Ising model on the NbO net: how to share the energy among clusters

The infinite NbO net consists of the integer points (x, y, z) with one or two odd coordinates, with metric R² = x² + y² + z². Each site has a spin σ = ±1, and H = Σ J σᵢσⱼ − Σ h σᵢ, counting each pair once, with couplings labelled by symmetry class.

class | R² | example | pairs per site
1 | 1 | (1,0,0) to (1,1,0) | 2
2 | 2 | (1,0,0) to (0,1,0) | 4
3 | 3 | (1,1,0) to (0,0,1) | 4

Bound the ground-state energy per site, E₀, for (J₁, J₂, J₃, h) = (3, 2, 1, 8), (10, 4, 2, 17) and (2, 1, 1, 18).

With spatial averages M = ⟨σ⟩ and C = ⟨σᵢσⱼ⟩, the energy per site is E = 2J₁C₁ + 4J₂C₂ + 4J₃C₃ − hM. If a cluster's energy ε averages to E over its symmetry images, then E₀ ≥ min ε. Equal shares divide each coefficient by the number of such terms in the cluster. Optimized shares, from a linear program, move weight between terms that are congruent under the lattice's symmetries. Consistent marginals also allow differences of congruent products that are not in H, which average to zero too. Every bound is checked exactly on all states. The clusters need not be nested, and a site's letter also stands for its value.

sites | cluster | terms in M, C₁, C₂, C₃ | states up to symmetry
6 | a (1,0,0), b (0,1,0), c (1,1,0), d (0,0,1), e (1,0,1), f (0,1,1) | 6, 6, 6, 3 | 13
9 | a (0,0,−1), b (1,0,−1), c (0,−1,0), d (1,−1,0), e (1,0,0), f (0,1,0), g (1,1,0), k (0,0,1), l (1,0,1) | 9, 8, 12, 8 | 110
12 | a (0,0,−1), b (1,0,−1), c (2,0,−1), d (0,−1,0), e (1,−1,0), f (2,−1,0), g (0,1,0), k (1,1,0), l (2,1,0), m (0,0,1), o (1,0,1), p (2,0,1) | 12, 8, 12, 16 | 378
14 | a (−1,0,−1), b (0,0,−1), c (1,0,−1), d (−1,−1,0), e (0,−1,0), f (1,−1,0), g (−1,0,0), k (1,0,0), l (−1,1,0), m (0,1,0), o (1,1,0), p (−1,0,1), r (0,0,1), s (1,0,1) | 14, 16, 20, 16 | 1422

The 6-site cluster can be checked by hand. The table below lists its states up to symmetry, with their sums of the terms in M, C₁, C₂, C₃, and their energies.
For (3, 2, 1, 8), equal shares for (M, C₁, C₂, C₃) are (−4/3, 1, 4/3, 4/3), which gives ε₁ ≥ −14/3.
For (10, 4, 2, 17), equal shares are (−17/6, 10/3, 8/3, 8/3), which gives ε₂ ≥ −12.
For (2, 1, 1, 18), equal shares are (−3, 2/3, 2/3, 4/3), which gives ε₃ ≥ −8.

abcdef | sums of its terms | 3ε₁ | 6ε₂ | 3ε₃
++++++ | 6, 6, 6, 3 | 30 | 162 | −18
+++++− | 4, 2, 2, 1 | 2 | 20 | −24
++++−− | 2, −2, 2, −1 | −10 | −58 | −22
+++−+− | 2, 2, −2, −1 | −14 | −42 | −22
+++−−− | 0, 2, −2, −3 | −14 | −40 | −12
++−+−− | 0, −6, 6, −3 | −6 | −72 | −12
++−−++ | 2, −2, −2, 3 | −10 | −58 | −14
++−−+− | 0, −2, −2, 1 | −10 | −56 | −4
++−−−− | −2, −2, 2, −1 | 6 | 10 | 14
+−+−−− | −2, 2, −2, −1 | 2 | 26 | 14
+−−−−+ | −2, −2, −2, 3 | 6 | 10 | 22
+−−−−− | −4, 2, 2, 1 | 34 | 156 | 48
−−−−−− | −6, 6, 6, 3 | 78 | 366 | 90

For (3, 2, 1, 8), take σ = −1 only where y ≡ 0 mod 2 (6-site cell). Its moments (M, C₁, C₂, C₃) are (0, 1/3, −1/3, −1), so E₀ ≤ −14/3. The table gives a lowest state of each cluster under equal shares, and its lower bounds. Gaps, in brackets, are relative to the ordering energy (a uniformly random configuration’s energy minus this one’s), 14/3. An entry “same” repeats the bound to its left.

sites | lowest state | equal | optimized | marginals
6 | +++−+− | −14/3 | same | same
9 | ++−−+−−++ | −65/9 (55%) | −16/3 (14%) | −26/5 (11%)
12 | +−+−+−−+−+−+ | −10 (114%) | same | same
14 | +++−−−++−−−+++ | −243/35 (49%) | −16/3 (14%) | −26/5 (11%)

So E₀ = −14/3. On 9 sites equal shares pick ++−−+−−++, which, averaged over the cluster's symmetries, gives ⟨ae⟩ = 0 but ⟨bd⟩ = −1, although these are congruent. On 9 sites optimized shares still allow +++−−+−+− (1/6), +++−−−+++ (1/6), ++−+−−+++ (1/12), ++−−+−−++ (1/3), +−−++−++− (1/12) and +−−++−+−+ (1/6), which give ⟨bde⟩ = −1/2 but ⟨abe⟩ = 1/6.

For (10, 4, 2, 17), take σ = −1 only where x + y + z ≡ 0 mod 2 (6-site cell). Its moments are (0, −1, 1, −1), so E₀ ≤ −12. Gaps, in brackets, are relative to the ordering energy, 12. Consistent marginals gain nothing over optimized shares on these clusters.

sites | lowest state | equal | optimized
6 | ++−+−− | −12 | same
9 | ++−+−−+++ | −47/3 (31%) | −61/5 (1.7%)
12 | +−+−+−−+−+−+ | −28 (133%) | same
14 | +−++−+−−+−++−+ | −101/7 (20%) | −61/5 (1.7%)

So E₀ = −12. On 9 sites equal shares pick ++−+−−+++, which gives ⟨ac⟩ = −1 but ⟨bd⟩ = 1.

For (2, 1, 1, 18), take σ = −1 only at (1,0,0), with periods (2,0,0), (0,2,0), (0,0,2) (6-site cell). Its moments are (2/3, 1/3, 1/3, 1/3), so E₀ ≤ −8. Gaps, in brackets, are relative to the ordering energy, 8. Consistent marginals gain nothing over optimized shares on these clusters.

sites | lowest state | equal | optimized
6 | +++++− | −8 | same
9 | ++++−++++ | −26/3 (8.3%) | −42/5 (5.0%)
12 | ++++−++−++++ | −32/3 (33%) | −9 (13%)
14 | +−++−++++−++−+ | −382/35 (36%) | −42/5 (5.0%)

So E₀ = −8. On 9 sites equal shares pick ++++−++++, which gives ⟨be⟩ = −1 but ⟨ab⟩ = 1.

The linear programs for the two largest clusters took 0.1 s on 12 sites and 1 s on 14 sites.